Binary alloy on the triangular lattice, with V₁, V₂, V₃ and V₅

The infinite triangular lattice consists of the integer points (x, y), with metric R² = x² + xy + y². Each site has an occupation n = 0 or 1, and H = Σ V nᵢnⱼ, counting each pair once, with couplings labelled by symmetry class. A solute atom has n = 1, and a host atom n = 0.

class | R² | example | pairs per site
1 | 1 | (0,0) to (1,0) | 3
2 | 3 | (0,0) to (1,1) | 3
3 | 4 | (0,0) to (2,0) | 3
5 | 9 | (0,0) to (3,0) | 3

Bound the least energy per site E₀ at each concentration θ from 0 to 1/4, for (V₁, V₂, V₃, V₅) = (5, 2, 2, 2), (2, 1, 2, 1) and (20, 17, 20, 19).

With spatial averages θ = ⟨n⟩ and P = ⟨nᵢnⱼ⟩, the energy per site is E = 3V₁P₁ + 3V₂P₂ + 3V₃P₃ + 3V₅P₅. An inequality that holds in every state of a small cluster can be averaged over all the cluster's symmetry images. That makes it a linear constraint on these moments in any configuration, periodic or not. Below, a, b, c, … are the values on a cluster's sites, in order, and brackets give the classes of their pairs. Coexisting domains of two structures attain the chord between their points (θ, E). Kanamori's method proves a chord to be E₀ by writing E minus the chord as a sum of nonnegative terms.

For (5, 2, 2, 2), E = 15P₁ + 6P₂ + 6P₃ + 6P₅. A search of periodic cells suggests these structures, with moments (θ, P₁, P₂, P₃, P₅):
I: the pure host; (0, 0, 0, 0, 0); E = 0
II: solute atoms only where 2x − y ≡ 0 mod 7 (7-site √7×√7 cell); (1/7, 0, 0, 0, 0); E = 0
III: solute atoms only where x − y ≡ 0 mod 5 (5-site cell); (1/5, 0, 1/15, 0, 0); E = 2/5
IV: solute atoms only at (2,−1), (−1,0), (0,0), (4,0), (1,1), (1,2), (0,4), with periods (3,3), (−3,6) (27-site 3√3×3√3 cell); (7/27, 1/27, 2/27, 0, 0); E = 1

Chord I–II is exact, as E = 15P₁ + 6P₂ + 6P₃ + 6P₅ ≥ 0.
On the centred hexagon a (1,0), b (2,0), c (0,1), d (1,1), e (2,1), f (0,2), g (1,2) [ab, ac, ad, bd, be, cd, cf, de, df, dg, eg, fg in class 1; ae, af, bc, bg, cg, ef in 2; ag, bf, ce in 3], the integer N = a+b+c+d+e+f+g has ⟨N⟩ = 7θ and ⟨N²⟩ = 7θ + 24P₁ + 12P₂ + 6P₃, so (N−1)(N−2) ≥ 0 gives L₁ = 1 − 7θ + 12P₁ + 6P₂ + 3P₃ ≥ 0.
Chord II–III is exact, as E − (7θ − 1) = L₁ + 3P₁ + 3P₃ + 6P₅ ≥ 0.
On the 6-site cluster a (0,0), b (1,0), c (2,0), d (0,1), e (1,1), f (0,2) [ab, ad, bc, bd, be, ce, de, df, ef in 1; ae, bf, cd in 2; ac, af, cf in 3], N = a+b+c+d+e+f has ⟨N⟩ = 6θ and ⟨N²⟩ = 6θ + 18P₁ + 6P₂ + 6P₃, so (N−1)(N−2) ≥ 0 gives L₂ = 1 − 6θ + 9P₁ + 3P₂ + 3P₃ ≥ 0.
On a (1,−2), b (2,−2), c (0,−1), d (2,−1), e (−1,0), f (0,0), g (1,0), k (2,0), l (−2,1), m (0,1), o (2,1), p (−2,2), r (−1,2), s (0,2), t (1,2), add these lines, whose means follow the arrows:
  −(a + b + c + d + e + k + l + o + p + r + s + t) − 2(f + g + m) → −18θ
  ab + ac + bd + ce + cf + dg + dk + ef + el + fg + fm + gk + gm + ko + lp + mr + ms + ot + pr + rs + st → 21P₁
  af + bg + cg + df + em + fl + fr + go + gs + km + mp + mt → 12P₂
  ae + ag + bf + bk + cl + cm + dm + do + eg + fk + fp + fs + gr + gt + lm + mo + ps + rt → 18P₃
  al + bo + pt → 3P₅
Over 2¹⁵ states the least sum is −3, so L₃ = 1 − 6θ + 7P₁ + 4P₂ + 6P₃ + P₅ ≥ 0.
On a cluster of 14 sites, optimized weights (not listed), checked on all 2¹⁴ states, give L₄ = 12 − 77θ + 120P₁ + 51P₂ + 54P₃ + 12P₅ ≥ 0.
Chord III–IV is not proved: E − ((81/8)θ − 815/496) = (97/496)L₁ + (499/496)L₂ + (135/496)L₃ + (7/496)L₄ + (2757/496)P₅ ≥ 0 falls 9/496 short, at moments (15/62, 1/31, 3/62, 1/186, 0) for which no structure was found.

The formation energies E − 33θ are −33/7 (II), −31/5 (III) and −68/9 (IV). A linear program at fixed θ also bounds E₀, starting from the range that the one-site moment leaves each term alone (Fréchet's inequalities). The table gives its bound at the θ of II and III as larger clusters are admitted, and the worst gap there, relative to the 23/25 by which III beats a random arrangement with the same θ, which has E = 33/25.

θ | 1/7 | 1/5 | gap
each term alone (Fréchet) | 0 | 0 | 43%
plus L on ≤ 6 sites | 0 | 1/3 | 7.2%
plus L on ≤ 7 sites | 0 | 2/5 | 0
plus L on ≤ 14 sites | 0 | 2/5 | 0
plus L on ≤ 15 sites | 0 | 2/5 | 0

For (2, 1, 2, 1), E = 6P₁ + 3P₂ + 6P₃ + 3P₅. The candidates are:
I: θ = 0, E = 0
II: θ = 1/7, E = 0
V: solute atoms only where 3x − 4y ≡ 0, 2, 4, 15, 17, 20, 22 mod 33 (33-site cell); (7/33, 1/33, 2/99, 0, 0); E = 8/33
VI: solute atoms only at (3,−1), (−1,0), (0,0), (2,1), (1,2), (3,3), with periods (5,0), (0,5) (25-site 5×5 cell); (6/25, 1/25, 1/25, 0, 0); E = 9/25
IV: θ = 7/27, E = 4/9

Chord I–II is exact, as E = 6P₁ + 3P₂ + 6P₃ + 3P₅ ≥ 0.
Chord II–V is exact, as E − ((7/2)θ − 1/2) = (1/2)L₁ + (9/2)P₃ + 3P₅ ≥ 0.
On a cluster of 15 sites, optimized weights (not listed), checked on all 2¹⁵ states, give L₅ = 9 − 57θ + 87P₁ + 36P₂ + 47P₃ + 11P₅ ≥ 0.
Chord V–VI is not proved: E − ((97/23)θ − 1069/1610) = (277/1610)L₁ + (99/322)L₃ + (33/1610)L₅ + (2154/805)P₃ + (1986/805)P₅ ≥ 0 falls 19/1610 short, at moments (8/35, 1/35, 3/70, 0, 0) for which no structure was found.
Chord VI–IV is not proved: E − ((57/13)θ − 639/910) = (87/910)L₁ + (69/182)L₃ + (23/910)L₅ + (1024/455)P₃ + (82/35)P₅ ≥ 0 falls 9/910 short.
The formation energies E − 18θ are −18/7 (II), −118/33 (V), −99/25 (VI) and −38/9 (IV). At θ = 6/25 the linear program's bound, with Fréchet's inequalities always kept, drops from 141/400 to 17/50 without L₃ and 44/125 without L₅. No other single L matters there.

For (20, 17, 20, 19), E = 60P₁ + 51P₂ + 60P₃ + 57P₅. The candidates are:
I: θ = 0, E = 0
II: θ = 1/7, E = 0
VII: solute atoms only where 4x − 3y ≡ 0, 2, 5, 7 mod 20 (20-site cell); (1/5, 1/30, 0, 0, 0); E = 2
VIII: solute atoms only at (0,0), (1,2), (1,3), with periods (2,2), (−2,4) (12-site 2√3×2√3 cell); (1/4, 1/12, 0, 0, 0); E = 5

Chord I–II is exact, as E = 60P₁ + 51P₂ + 60P₃ + 57P₅ ≥ 0.
Chord II–VII is exact, as E − (35θ − 5) = 5L₁ + 21P₂ + 45P₃ + 57P₅ ≥ 0.
On the regular hexagon a (1,0), b (2,0), c (0,1), d (2,1), e (0,2), f (1,2) [ab, ac, bd, ce, df, ef in 1; ad, ae, bc, bf, cf, de in 2; af, be, cd in 3], N = a+b+c+d+e+f has ⟨N⟩ = 6θ and ⟨N²⟩ = 6θ + 12P₁ + 12P₂ + 6P₃, so (N−1)(N−2) ≥ 0 gives L₆ = 1 − 6θ + 6P₁ + 6P₂ + 3P₃ ≥ 0.
On a cluster of 18 sites, optimized weights (not listed), checked on all 2¹⁸ states, give L₇ = 10 − 58θ + 58P₁ + 44P₂ + 40P₃ + 13P₅ ≥ 0.
Chord VII–VIII is not proved: E − (60θ − 143/14) = (53/14)L₆ + (9/14)L₇ + (321/14)P₃ + (681/14)P₅ ≥ 0 falls 3/14 short.
The formation energies E − 228θ are −228/7 (II), −218/5 (VII) and −52 (VIII). At θ = 1/4 the linear program's bound drops from 67/14 to 135/29 without L₆ and 19/4 without L₇. No other single L matters there.

The searches whose results were kept took 4 s.